⁴⁷Sc in the f7/2–p3/2 shell model with a Gaussian force

⁴⁷Sc is modelled as one proton and six neutrons outside an inert ⁴⁰Ca core, in the finite basis of the orbits 0f7/2 and 1p3/2 at ε = 0 and 2.1 MeV. They interact only through the force v exp(−r₁₂²/b²), for oscillator orbitals of length b, with v = −36, −24, 12 and 60 MeV in triplet-even, singlet-even, triplet-odd and singlet-odd states. Bound the ground-state energy E, the lowest of 1,036 levels.

Bounds are rounded outwards (lower ones down, upper ones up). Gaps come from the printed numbers, and each set of other percentages is rounded to sum to 100%, counting any unlisted rest.

Diagonal elements of the interaction V, in MeV:
f7/2–f7/2, J = 0…7: −1.21, 0.99, −0.30, −0.07, −0.06, −0.58, 0.05, −2.33
f7/2–p3/2, J = 2…5: 0.71, −0.61, −0.05, −2.30 (T = 0) and −0.73, 0.11, −0.15, 0.43 (T = 1)
p3/2–p3/2, J = 0…3: −1.33, −0.19, −0.18, −2.10
Between J = 0 pairs in f7/2, p3/2, V ≈ [−1.21, −0.49; −0.49, −1.33].

Average over all determinants of protons (f7/2)¹, neutrons (f7/2)⁶. Pair counts times means of the unrounded V, isospin 0 then 1, are 3.375·(−1.079) + 17.625·(−0.093) for f7/2–f7/2. With Σε = 0, this centroid gives E ≤ −5.28.

H is the sum over 21 pairs of V + (ε₁ + ε₂)/6, whose lowest eigenvalues, with their (J, T), are at least −2.329 (7, 0), −2.270 (5, 0), −1.695 (3, 0) and −1.489 (0, 1). So E ≥ 21·(−2.329) ≥ −48.91.

Minimizing ⟨H⟩ over two-body density matrices that obey necessary conditions gives a lower bound. Coupled to good angular momentum, the matrix has 30 entries, with ⟨T²⟩ ≥ 35/4. D, Q and G require ⟨O†O⟩ ≥ 0 for O = aa, a†a† and a†a, and T1 and T2 require ⟨O†O + OO†⟩ ≥ 0 for a†a†a† and a†a†a, in blocks labelled by the rank and isospin of O. Where a row's optimum clearly violates a block not yet imposed, one is named. The last row gives up isospin averaging, to fix exactly Z = 1 valence proton.
conditions | blocks, largest size | E ≥ | gap | violated eigenvalue | time
D | 12, 3 | −34.20 | 1516% | G(7, 0): −1.3 | 20 ms
DQ | 24, 3 | −34.20 | 1516% | G(7, 0): −1.3 | 40 ms
DG | 28, 4 | −11.38 | 241% | T2(7/2, 1/2): −0.17 | 50 ms
DQG | 40, 4 | −11.38 | 241% | T2(7/2, 1/2): −0.17 | 70 ms
+T1 | 58, 12 | −11.38 | 241% | T2(7/2, 1/2): −0.17 | 0.1 s
+T2 | 79, 34 | −8.84 | 99% | – | 0.4 s
+sharp Z | 86, 68 | −7.42 | 20% | – | 3 s
From above, Hartree–Fock (0.2 s) gives −6.46 and diagonalization (1,036 states, 60 ms) gives −7.07. So −7.42 ≤ E ≤ −7.07 MeV, with the lower bound from the +sharp Z row, whose own certificate isn't printed. Gaps to that upper bound are shares of 1.79 MeV, the trial state's gain below the centroid.

In the trial state, the DQG certificate's squares make up its gap of 4.31 MeV (D 56%, G 44%). Of its 16 G blocks, these matter most. Listed, from unrounded values, are the lowest eigenvalue at the DQ optimum, the MeV lost if the block is dropped, its squares' value in the trial state, and the main transitions in its leading square.
block | eigenvalue | loss | value | transitions
(5, 0) | −1.29 | 1.4 | 0.27 | 73% p3/2→f7/2, 21% f7/2→f7/2, 6% f7/2→p3/2
(7, 0) | −1.30 | 0.78 | 0.48 | 100% f7/2→f7/2
(3, 0) | −1.21 | 0.65 | 0.16 | 74% p3/2→p3/2, 15% f7/2→f7/2, 10% p3/2→f7/2
(1, 1) | −0.54 | 0.34 | 0.93 | 63% p3/2→p3/2, 37% f7/2→f7/2
(2, 1) | −0.19 | 0.028 | 0.06 | 93% p3/2→f7/2
(4, 0) | −1.07 | 0.011 | 0.02 | 88% p3/2→f7/2, 11% f7/2→f7/2

The orbits' occupations (uncertified), and the number of pairs in the fullest J = 0 isotriplet, with I the total spin:
optimum | f7/2 | p3/2 | pairs | ⟨I²⟩
DQ | 5.56 | 1.44 | 17.50 | −268.9
DQG | 6.57 | 0.43 | 1.90 | 60.5
+T1 | 6.57 | 0.43 | 1.90 | 60.5
+T2 | 6.54 | 0.46 | 1.31 | 27.9
Hartree–Fock | 6.90 | 0.10 | 0.79 | 35.0
diagonalization | 6.83 | 0.17 | 1.51 | 15.8

With ⟨H⟩ ≤ −7.07 added, the last rung proves that the lowest state has, on average, 6.31 to 7.00 nucleons in f7/2 and 0.00 to 0.69 in p3/2.